Temple's bound with a proved gap for a 10-site piece of the triangular lattice in the Hubbard model

The sites, with one orbital each, lie on a triangular grid:

 1   2   3       4
   5   6   7   8
     9  10

The 16 nearest-neighbour bonds are 1–2–3, 5–6–7–8, 9–10, 1–5, 2–5, 2–6, 3–6, 3–7, 4–8, 5–9, 6–9, 6–10 and 7–10. The Hamiltonian is H = −t Σ hᵢⱼ + U Σ nᵢ↑nᵢ↓, where hᵢⱼ = Σσ (c†ᵢσ cⱼσ + h.c.) hops along a bond. Here t = −1 and U = 0.75, so energies are in units of |t|.

With seven electrons and total spin 3/2, this finite lattice model has 9,240 multiplets, with energies E₀ ≤ E₁ ≤ …. We bound E₀ from both sides, using only products of the Hamiltonian with vectors.

Bounds are rounded outwards: lower ones (including Temple's ρ) down, and upper ones (the mean energies) up. Differences and percentages come from the printed numbers.

Temple's inequality says that a state with mean energy m and variance σ² gives E₀ ≥ m − σ²/(ρ − m), provided that m < ρ ≤ E₁. It follows from ⟨(H − E₀)(H − ρ)⟩ ≥ 0. A Ritz value for E₁ is an upper bound, so it can't serve as ρ. But the repulsion is positive, so no level Eⱼ falls as U grows, and at U = 0 all are known. The one-electron levels are −2.1495, −1.8719, −1.3664, −1.2535, −0.7376, −0.2358, 0.8283, 1.1753, 1.7986 and 3.8125. Listing their occupations from the lowest up, the free quartets begin:

level | occupations | energy
E₀ | 22111 | −11.4003
E₁ | 221101 | −10.8985
E₂ | 21211 | −10.8948
E₃ | 21121 | −10.7819
E₄ | 12211 | −10.6172
E₅ | 12121 | −10.5043
E₆ | 212101 | −10.3930
E₇ | 221011 | −10.3826
E₈ | 211201 | −10.2801
E₉ | 220111 | −10.2697
E₁₀ | 21112 | −10.2660
E₁₁ | 122101 | −10.1154
E₁₂ | 121201 | −10.0025
E₁₃ | 11221 | −9.9988
E₁₄ | 12112 | −9.9884
E₁₅ | 212011 | −9.8771

The free E₁ gives ρ = −10.899, but at U = 0.75 the best trial state has m = −10.654249, which is above it. So start from E₁₅ ≥ −9.878 and raise U in steps, with the start and the steps planned from the numerical low spectrum up to the final U. Eⱼ ≥ x means that at most j levels lie below x, so finding i of them in a window under x leaves at most j − i below the window, there and at all larger U. Residuals verify each value to 10⁻⁴ (0.5 s in all, without the planning).

U | known | eigenvalues found below that | conclusion
0.1 | E₁₅ ≥ −9.878 | −9.8835, −9.8902, −9.8986 | E₁₂ ≥ −9.899
0.2 | E₁₂ ≥ −9.899 | −9.9112 | E₁₁ ≥ −9.912
0.3 | E₁₁ ≥ −9.912 | −9.9605, −9.9696, −9.9803, −10.0765, −10.1124, −10.1969, −10.3008 | E₄ ≥ −10.301
0.5 | E₄ ≥ −10.301 | −10.3103, −10.3883, −10.4140 | E₁ ≥ −10.415

So ρ = −10.415 is valid at U = 0.75, whereas such a chain from E₁₁ or E₁₂ is estimated to end near −10.65 or −10.55. The trial states are Lanczos vectors grown from the free ground quartet, which has Σ⟨nᵢ↑nᵢ↓⟩ = 0.046 + 0.104 + 0.073 + 0.010 + 0.174 + 0.286 + 0.144 + 0.055 + 0.059 + 0.117 = 1.068, and so m ≈ −11.4003 + 0.75×1.068. The tridiagonal matrix begins with −10.60, −4.58, −3.35, −3.33, −0.62 on its diagonal and 0.49, 2.83, 3.43, 3.73 beside it. Lehmann's bound is Temple's for the vector of the same Krylov space that makes it highest. Widths are shares of the 0.0553 that m gains in all.

Lanczos steps | m ≥ E₀ | σ² | ρ − m | Temple | width | Lehmann | width
0 | −10.5989 | 0.244 | 0.1839 | −11.93 | 2407% | −11.93 | 2407%
1 | −10.639 | 0.0531 | 0.224 | −10.88 | 436% | −10.84 | 363%
2 | −10.648 | 0.0173 | 0.233 | −10.723 | 136% | −10.701 | 96%
3 | −10.651 | 0.00836 | 0.236 | −10.687 | 65% | −10.672 | 38%
4 | −10.652475 | 0.005112 | 0.237475 | −10.675 | 41% | −10.663 | 19%
6 | −10.65368 | 0.00173 | 0.23868 | −10.6610 | 13% | −10.6565 | 5.1%
8 | −10.654066 | 0.000558 | 0.239066 | −10.6565 | 4.4% | −10.65491 | 1.5%
10 | −10.654198 | 0.000172 | 0.239198 | −10.65492 | 1.3% | −10.65447 | 0.49%
12 | −10.654234 | 0.000052 | 0.239234 | −10.65446 | 0.41% | −10.654320 | 0.16%
15 | −10.654249 | 0.0000118 | 0.239249 | −10.654299 | 0.090% | −10.654267 | 0.033%

Taking E₀ ≈ −10.654249, after one step the upper bound is off by 0.015 and Temple's by 0.23. The inequality allows the admixed states to sit at ρ, 0.239 above E₀, while their typical excitation energy σ²/(m − E₀) is 0.0531/0.015 ≈ 3.5. The numerical E₁ ≈ −10.196 in place of ρ would narrow Temple's last bracket by a factor of 1.92. Temple's last bound is −10.654299, and Lehmann's best gives −10.654267 ≤ E₀ ≤ −10.654249. This quartet is nondegenerate, with the next at least 0.239249 higher.